Ground-state bootstrap of two coupled Kerr oscillators with one-photon driving

Bosonic modes a and b have, with no cut-off on the number of quanta,
  H = a†²a² + 2a†a − 3(a† + a) + b†²b² + 2b†b − 3(b† + b) + 0.25(a†²b² + b†²a²).
Bound its lowest eigenvalue E₀ on both sides.

Bounds, including derived ones, are rounded outwards (lower ones down, upper ones up). Widths and growth factors come from the printed numbers, and keep two significant digits.

Means are taken in a ground state, averaged over (a, b) → (b, a) and complex conjugation, so they are real. The equations of motion are
  [a, H] = 2a†a² + 0.5a†b² + 2a − 3
  [b, H] = 0.5b†a² + 2b†b² + 2b − 3
Stationarity, ⟨[O, H]⟩ = 0, gives
  O = a: 2⟨a†a²⟩ + 0.5⟨b†²a⟩ + 2⟨a⟩ − 3 = 0
  O = a²: 4⟨a†a³⟩ + ⟨a†ab²⟩ + 6⟨a²⟩ + 0.5⟨b²⟩ − 6⟨a⟩ = 0
  O = ab: 0.5⟨b†a³⟩ + 2⟨a†a²b⟩ + 2⟨b†ab²⟩ + 0.5⟨b†³a⟩ + 4⟨ab⟩ − 3⟨a⟩ − 3⟨b⟩ = 0
  O = b: 0.5⟨b†a²⟩ + 2⟨b†b²⟩ + 2⟨b⟩ − 3 = 0
No operator lowers the ground energy, so ⟨O†[H, O]⟩ ≥ 0:
  O = a: −2⟨a†²a²⟩ − 0.5⟨b†²a²⟩ − 2⟨a†a⟩ + 3⟨a⟩ ≥ 0
  O = a†: 2⟨a†²a²⟩ + 0.5⟨b†²a²⟩ + 6⟨a†a⟩ − 3⟨a⟩ + 2 ≥ 0
  O = a†a: −⟨b†²a²⟩ + 3⟨a⟩ ≥ 0
  O = a†b: −0.5⟨a†b†²a³⟩ + 2⟨a†²b†a²b⟩ + 0.5⟨b†³a²b⟩ − 2⟨a†b†²ab²⟩ − 0.5⟨b†²a²⟩ + 4⟨a†b†ab⟩ − 2⟨b†²b²⟩ + 3⟨a†ab⟩ − 3⟨b†ab⟩ + 3⟨b⟩ ≥ 0

For a short certificate, H equals −6.48 + v†Gv, where the positive pivots of G's Gaussian elimination show that it is a sum of squares:
  v = (b², a², b†b, b, a, b†, a†, 1), G = [0.6873, 0.25, 0, −0.7805, 0, 0, 0, 0.165; 0.25, 1, 0, 0, 0, 0, 0, −0.6148; 0, 0, 0.3127, 0.85328, 0, −0.07278, 0, −0.9191; −0.7805, 0, 0.85328, 3.50158, 0, −0.165, 0, −3.106; 0, 0, 0, 0, 1.7874, 0, 0.6148, −2.231; 0, 0, −0.07278, −0.165, 0, 0.02392, 0, 0.17878; 0, 0, 0, 0, 0.6148, 0, 0.2126, −0.769; 0.165, −0.6148, −0.9191, −3.106, −2.231, 0.17878, −0.769, 6.24348], pivots ≈ 0.69, 0.91, 0.31, 0.20, 1.8, 0.0013, 0.0011, 0.012
So E₀ ≥ −6.48.

By themselves, squares O†O with O above degree 2 add nothing, since their leading terms can't cancel. They count in the rows that impose both ⟨O†O⟩ ≥ 0 and ⟨O†[H, O]⟩ ≥ 0. The table has the least and greatest ⟨H⟩ that the constraints allow, for all O up to a degree, from exactly checked semidefinite duals. The width between them is relative to 0.300, the best upper bound's gain over the best coherent state, whose energy is about −6.020.

constraints | free moments | lower | upper | width | seconds
squares only | 21 | −6.32059 | none | — | 0.04
both, degree 2 | 32 | −6.32059 | −6.269 | 0.17 | 0.1
both, degree 3 | 71 | −6.32045122 | −6.32045069 | 1.8×10⁻⁶ | 0.6

A trial state with 30 oscillator states a mode gives E₀ ≤ −6.32045109. With constraints left out at degree 3, each bound's distance from the opposite end of the best interval, [−6.32045122, −6.32045109], grows by the factor in brackets:

restriction | lower | upper
O above degree 2 only annihilates | −6.320530 (×610) | −6.31997 (×910)
O above degree 2 has at most one creation operator | −6.3204583 (×55) | −6.32031 (×270)
no O above degree 2 mixes modes | −6.320473 (×170) | −6.320358 (×180)
⟨O†[H, O]⟩ ≥ 0 only to degree 2, stationarity kept | −6.32045159 (×3.8) | −6.32033 (×230)
⟨O†O⟩ only to degree 2 | −6.320527 (×580) | −6.31985 (×1100)

With ⟨H⟩ at most the trial state's energy, the constraints bound other means, beside uncertified values.

mean of | certified at degree 3 | an optimum with squares only
a†a | [0.77161, 0.77162] | 0.77
a†²a² | [0.36911, 0.36912] | 0.37
a† + a | [1.71572, 1.71573] | 1.72
a†² + a² | [1.11961, 1.11962] | 1.12
a†b + b†a | [1.45839, 1.45840] | 1.46
a†b† + ab | [1.51159, 1.51160] | 1.51
a†b†ab | [0.61448, 0.61449] | 0.62

The best coherent state, rounded to a = 0.8 and b = 0.8, gives E₀ ≤ −6.016. The ratio ⟨a†²a²⟩/⟨a†a⟩² is in [0.6199, 0.6200], so the number distribution is narrower than Poisson's. The variance of a + a† is in [0.7191, 0.7192], below the vacuum's 1. The covariance of a†a and b†b is positive, in [0.01908, 0.01911].